A donor in a parabolic dot and a tilted magnetic field

The dot has frequency 1 along an axis at sin²θ = 0.5 to z, and 0.25 across it, and B = 0.5 lies along z. In effective atomic units and without spin, H = ½(p + A)² + (17/64)x² + 0.03125y² + (17/64)z² + 0.46875xz − 1/r, with A = (−0.25y, 0.25x, 0). Enclose E, the lowest level with even parity under inversion, in the 3D continuum.

Bounds, including intermediate ones, are rounded outwards (lower ones down, upper ones up). Gaps and percentages come from the printed numbers.

Expanded, H = H₀ − 1/r with H₀ = ½p² + (19/64)x² + 0.0625y² + (17/64)z² + 0.46875xz + 0.25L_z. Its normal modes have Ω⁶ − 1.375Ω⁴ + (67/256)Ω² − 1/256 = 0, or Ω = 0.12769, 0.45633 and 1.0726. So its spectrum in the sector starts at E₀ ≈ 0.8283.

By the diamagnetic inequality, 0.385(p + A)² − 1/r ≥ −0.5/0.77. The rest of H is at least 0.369, so E ≥ −0.281. Giving 0.245p² to the attraction puts its level n = 1 at −0.5/0.49. Then H₀ − 0.245p² has Ω⁶ − 0.7625Ω⁴ + 0.076332Ω² − 9.9485e-6 = 0, or Ω = 0.011424, 0.34406 and 0.80249, so it's at least 0.578. Together, E ≥ −0.443. From above, the trial function e^(−λr) with nℓ, m = 1s, 0 has ⟨H⟩ = 0.5λ² − λ + 0.625/λ², and λ = 1.4 gives E ≤ −0.101.

To prove E ≥ ε, show that H − ε has no negative eigenvalue. For a share t of the kinetic energy, write H − ε = [t(p² + λ²)/2 − 1/r] + W. The bracket is diagonal in the Sturmians, which are Coulomb functions with the common exponent λ and ⟨1/r⟩ = 1. Its entries are tλn − 1, with n = radial nodes + ℓ + 1, so only the first few are negative. If W ≥ 0, then W ≥ WP(PWP)⁻¹PW for any projector P (Aronszajn), and with P on a few Sturmians that leaves a finite matrix. For one function φ, with w = ⟨s, Wφ⟩ on each Sturmian s, the determinant changes sign, so that one negative eigenvalue is lifted, if ⟨φ, Wφ⟩ + Σw²/(tλn − 1) < 0. Sturmians left out of a table have w = 0.

Take t = 0.479, λ = 1.8 and ε = −0.19. Then H₀ − 0.2395p² has Ω⁶ − 0.77625Ω⁴ + 0.07925Ω² − 2.278e-5 = 0, or Ω = 0.01698, 0.3472 and 0.8096, so it's at least 0.58689. That is at least ε + tλ²/2 = 0.58598, so W ≥ 0. For the single Sturmian φ with nℓ, m = 1s, 0, which L_z annihilates,
  Wφ = [0.9378/r − 1.43 + (19/64)x² + 0.0625y² + (17/64)z² + 0.46875xz]φ.
The table has each operator's element between s and φ at λ = 1. By scaling, w is their sum with the weights −1.43/1.8 ≈ −0.79444, 0.296875/1.8³ ≈ 0.050904, 0.0625/1.8³ ≈ 0.010717, 0.265625/1.8³ ≈ 0.045546 and 0.46875/1.8³ ≈ 0.080376, plus 0.9378 for s = φ.
s (nℓ, m) | overlap | x² | y² | z² | xz | w | tλn − 1 | w²/(tλn − 1)
1s, 0 | 1 | 1 | 1 | 1 | 0 | 0.25053 | −0.1378 | −0.45548
2s, 0 | −√2/2 | −3√2/2 | −3√2/2 | −3√2/2 | 0 | 0.33442 | 0.7244 | 0.15439
3s, 0 | 0 | √3 | √3 | √3 | 0 | 0.18562 | 1.5866 | 0.021716
3d, 2 | 0 | 3/2 | −3/2 | 0 | 0 | 0.060281 | 1.5866 | 0.00229
3d, 1 | 0 | 0 | 0 | 0 | −3/2 | −0.12056 | 1.5866 | 0.0091609
3d, 0 | 0 | −√6/2 | −√6/2 | √6 | 0 | 0.036094 | 1.5866 | 8.21e-4
3d, −1 | 0 | 0 | 0 | 0 | 3/2 | 0.12056 | 1.5866 | 0.0091609
3d, −2 | 0 | 3/2 | −3/2 | 0 | 0 | 0.060281 | 1.5866 | 0.00229
4s, 0 | 0 | −1/2 | −1/2 | −1/2 | 0 | −0.053584 | 2.4488 | 0.00117
4d, 2 | 0 | −√6/4 | √6/4 | 0 | 0 | −0.024609 | 2.4488 | 2.47e-4
4d, 1 | 0 | 0 | 0 | 0 | √6/4 | 0.049220 | 2.4488 | 9.89e-4
4d, 0 | 0 | 1/2 | 1/2 | −1 | 0 | −0.014736 | 2.4488 | 8.87e-5
4d, −1 | 0 | 0 | 0 | 0 | −√6/4 | −0.049220 | 2.4488 | 9.89e-4
4d, −2 | 0 | −√6/4 | √6/4 | 0 | 0 | −0.024609 | 2.4488 | 2.47e-4
The last column and ⟨φ, Wφ⟩ = 0.25053 add up to −0.0014 < 0. That lifts the bracket's only negative entry, so E ≥ −0.19.

Now P takes all Sturmians with n ≤ N. The upper bound is Rayleigh–Ritz's in the same shells, with its own λ, and both are checked in interval arithmetic.
N | functions | λ | t | lower | upper | gap/binding | seconds, given λ
1 | 1 | 1.8 | 0.478 | −0.191 | −0.101 | 0.090 | 0.02
2 | 2 | 2.3 | 0.324 | −0.1814 | −0.134 | 0.047 | 0.05
3 | 8 | 2 | 0.404 | −0.1753 | −0.1637 | 0.012 | 0.06
5 | 29 | 2 | 0.4029 | −0.17255 | −0.17190 | 6.5e-4 | 0.08
7 | 72 | 3 | 0.2021 | −0.172325 | −0.172244 | 8.1e-5 | 0.3
10 | 190 | 3 | 0.2021 | −0.1722898 | −0.1722870 | 2.8e-6 | 1
14 | 504 | 4 | 0.1185 | −0.172288157 | −0.172288083 | 7.4e-8 | 9
λ and t are only roughly tuned in each row, so a row can do worse than an earlier bound. With E₀ ≈ 0.8283074638, the binding energy obeys 1.000595546 ≤ E₀ − E ≤ 1.000595621, and relative gaps use its lower end. The earlier lower bounds fall short of the best upper one by 11% (diamagnetic inequality), 27% (shared kinetic energy) and 1.8% (one-function projection).

Perturbation theory from −1/2 adds 0.625 at first order, and −1075/768 (ℓ = 0) and −0.7113 (ℓ = 2) at second order. Its total, −1.99, is below the best lower bound by 182% of the binding energy.

Keeping only the lowest angular momenta, at N = 7 and the same λ, with t searched afresh:
max ℓ | its weight in ψ at N = 14 (uncertified) | lower | upper
0 | 0.9826 | −0.1797 | −0.140
2 | 0.0168 | −0.17254 | −0.1705
4 | 5.6e-4 | −0.172333 | −0.17215

The best Ritz function's moments (uncertified), with the first trial's in brackets, are ⟨1/r⟩ ≈ 1.31 (1.40), ⟨x²⟩ ≈ 0.452 (0.510), ⟨y²⟩ ≈ 0.564 (0.510), ⟨z²⟩ ≈ 0.471 (0.510), ⟨xz⟩ ≈ −0.114 (0) and ⟨L_z⟩ ≈ −0.00730 (0).

Varying a factor on the confining frequencies:
factor | E₀ | binding at least | at most
0.3 | 0.3877 | 0.7984 | 0.7985
0.7 | 0.6276 | 0.9176 | 0.9177
1 | 0.8283 | 1.0005 | 1.0006
1.4 | 1.109 | 1.1032 | 1.1033

The sector's lowest level of H + gz² is concave in g, and its slope is the mean ⟨z²⟩. So the chords between lower bounds at ±g and E ≤ −0.172288083 enclose that mean.
g | lower at g | lower at −g | mean ≥ | ≤
0.009 | −0.168083506 | −0.176558974 | 0.4671 | 0.4746
0.0009 | −0.171864785 | −0.172712198 | 0.47033 | 0.47124
0.00009 | −0.172245791 | −0.172330540 | 0.4699 | 0.4718